Entropy of the lattice gas with at most three particles to a bond on the king's-move lattice

The infinite king's-move lattice has a site at each integer (x,y). Bonds join sites that differ by (1,0), (0,1), (1,−1) or (1,1). Each site holds n = 0 to 3 particles, and cᵢⱼ is 1 if nᵢ + nⱼ > 3 and otherwise 0. The Boltzmann weight has a factor (1 − cᵢⱼ) for each bond. Bound κ = lim Z^(1/N), where Z sums these weights on a rectangle of N sites with free boundaries. The entropy per site is ln κ.

Bounds are rounded outwards (lower ones down, upper ones up). Gaps and percentages come from the printed numbers.

Let λₙ and μₙ be the growth factors of Z per row on an open strip and on a cylinder, with rows of n sites. Building Z column by column instead uses a matrix S that is symmetric, because the weights are mirror symmetric. Rayleigh's principle for S, with half of a strip as trial vector, gives κ^(n−m) ≥ λₙ/λₘ for odd m < n, and tr Sⁿ gives κⁿ ≤ μₙ for even n (Calkin–Wilf).

Each growth factor is the top eigenvalue of a transfer matrix T. Rows equivalent under spatial symmetry form one class, as do those joined by a slash, which continue alike. Entry (i, j) sums the weights of all rows of class j that can follow one of class i. Rows that are forbidden, or that nothing can follow, are left out.

Strip of 1, on 0, 1, 2, 3: T = [1 1 1 1; 1 1 1 0; 1 1 0 0; 1 0 0 0] has the characteristic factor x³ − 3x² + 1, so λ₁ ≈ 2.8794.
Strip of 2, on 00, 01/11, 02/12, 03: T = [1 3 4 2; 1 3 4 0; 1 3 0 0; 1 0 0 0] has the characteristic factor x⁴ − 4x³ − 18x² + 6x + 24, so λ₂ ≈ 6.5297. Closing it changes nothing, so μ₂ = λ₂.
Strip of 3, on 000, 001, 002, 003, 010/011/101/111, 012/102/112, 020/021/121/202/212, 030/303, 103, 203: T = [1 2 2 2 5 6 6 2 2 2; 1 2 2 1 5 6 6 0 1 1; 1 2 1 1 5 3 0 0 1 0; 1 1 1 1 0 0 0 0 0 0; 1 2 2 0 5 6 6 0 0 0; 1 2 1 0 5 3 0 0 0 0; 1 2 0 0 5 0 0 0 0 0; 1 0 0 0 0 0 0 0 0 0; 1 1 1 0 0 0 0 0 0 0; 1 1 0 0 0 0 0 0 0 0] maps (82, 79, 52, 14, 77, 51, 38, 5, 13, 10) to (1347, 1300, 857, 227, 1263, 830, 625, 82, 213, 161), so 161/10 ≤ λ₃ ≤ 857/52. Numerically, λ₃ ≈ 16.397.
Cylinder of 3, on 000, 001/011/111, 002/012/112, 003: T = [1 7 12 3; 1 7 12 0; 1 7 0 0; 1 0 0 0] maps (146, 144, 79, 10) to (2132, 2102, 1154, 146), so 2102/144 ≤ μ₃ ≤ 1154/79. Numerically, μ₃ ≈ 14.601.
Strip of 4, on 0000, 0001, 0002, 0003, 0010/0011, 0012, 0020/0021, 0030, 0101/0110/0111/1001/1011/1111, 0102/0112/1002/1012/1102/1112, 0103/1003/1103, 0120/0121/0201/0211/1021/1121, 0202/0212/1202/1212/2002/2012/2112, 0203/1203/2003/2103, 0301, 0302, 0303/3003: T = [1 2 2 2 4 2 4 2 9 12 6 12 12 8 2 2 3; 1 2 2 1 4 2 4 1 9 12 3 12 12 4 1 1 0; 1 2 1 1 4 1 2 1 9 6 3 6 0 0 1 0 0; 1 1 1 1 2 1 2 1 0 0 0 0 0 0 0 0 0; 1 2 2 1 4 2 4 0 9 12 3 12 12 4 0 0 0; 1 2 1 1 4 1 2 0 9 6 3 6 0 0 0 0 0; 1 2 1 1 4 1 0 0 9 6 3 0 0 0 0 0 0; 1 1 1 1 0 0 0 0 0 0 0 0 0 0 0 0 0; 1 2 2 0 4 2 4 0 9 12 0 12 12 0 0 0 0; 1 2 1 0 4 1 2 0 9 6 0 6 0 0 0 0 0; 1 1 1 0 2 1 2 0 0 0 0 0 0 0 0 0 0; 1 2 1 0 4 1 0 0 9 6 0 0 0 0 0 0 0; 1 2 0 0 4 0 0 0 9 0 0 0 0 0 0 0 0; 1 1 0 0 2 0 0 0 0 0 0 0 0 0 0 0 0; 1 1 1 0 0 0 0 0 0 0 0 0 0 0 0 0 0; 1 1 0 0 0 0 0 0 0 0 0 0 0 0 0 0 0; 1 0 0 0 0 0 0 0 0 0 0 0 0 0 0 0 0] maps (203, 197, 126, 32, 196, 125, 105, 14, 191, 122, 31, 102, 77, 20, 13, 10, 5) to (8133, 7876, 5057, 1299, 7839, 5030, 4208, 558, 7634, 4905, 1253, 4083, 3100, 792, 526, 400, 203), so 792/20 ≤ λ₄ ≤ 203/5. Numerically, λ₄ ≈ 40.061.
Cylinder of 4, on 0000, 0001, 0002, 0003, 0011/0101/0111/1111, 0012/0102/0112/0121/1112, 0103, 0202/0212/1212, 0203, 0303: T = [1 4 4 4 11 28 4 8 4 2; 1 4 4 1 11 28 1 8 1 0; 1 4 1 1 11 7 1 0 0 0; 1 1 1 1 0 0 0 0 0 0; 1 4 4 0 11 28 0 8 0 0; 1 4 1 0 11 7 0 0 0 0; 1 1 1 0 0 0 0 0 0 0; 1 4 0 0 11 0 0 0 0 0; 1 1 0 0 0 0 0 0 0 0; 1 0 0 0 0 0 0 0 0 0] maps (74, 73, 40, 5, 72, 40, 5, 31, 4, 2) to (2746, 2700, 1488, 192, 2686, 1478, 187, 1158, 147, 74), so 147/4 ≤ μ₄ ≤ 192/5. Numerically, μ₄ ≈ 37.138.

Each eigenvalue lies between a Rayleigh quotient and the largest ratio (Tv)ᵢ/vᵢ of a positive vector (Collatz–Wielandt), and what follows uses those enclosures unrounded, or the exact values. The table takes the best m, and gives the least gap so far in ln κ over the entropy, Δ ≈ 0.901 per site. The time at n = 5 includes finding μ₅.
n | m | κ ≥ | κ ≤ | gap/Δ | time
2 | 1 | 2.2677 | 2.5554 | 13% | <0.01 s
3 | 1 | 2.3863 | – | 7.6% | <0.01 s
4 | 3 | 2.4432 | 2.4687 | 1.2% | <0.01 s
5 | 3 | 2.4572 | – | 0.52% | 0.01 s
6 | 5 | 2.4598 | 2.4638 | 0.18% | 0.05 s
7 | 5 | 2.4622 | – | 0.072% | 0.04 s
8 | 7 | 2.462645 | 2.463288 | 0.029% | 1 s
9 | 7 | 2.46305 | – | 0.011% | 1 s

Parity matters here: λ₃/λ₂ = 2.511 exceeds κ and μ₃^(1/3) = 2.444 is below κ. The trial vector may also weight the states 0, 1, 2, 3 along each side of the strip: (2, 2, 1, 0) lifts √(λ₃/λ₁) from 2.3863 to 2.4607, and (5, 5, 3, 0) lifts √(λ₅/λ₃) from 2.457224 to 2.463201.

Altogether 2.463201 ≤ κ ≤ 2.463288, so 0.901461 ≤ ln κ ≤ 0.901498. Averaging each interaction independently, like Pauling, gives κ ≈ 4 × (5/8)² × 25/64 = 0.61035, whose logarithm lies 155% of Δ below the lower bound.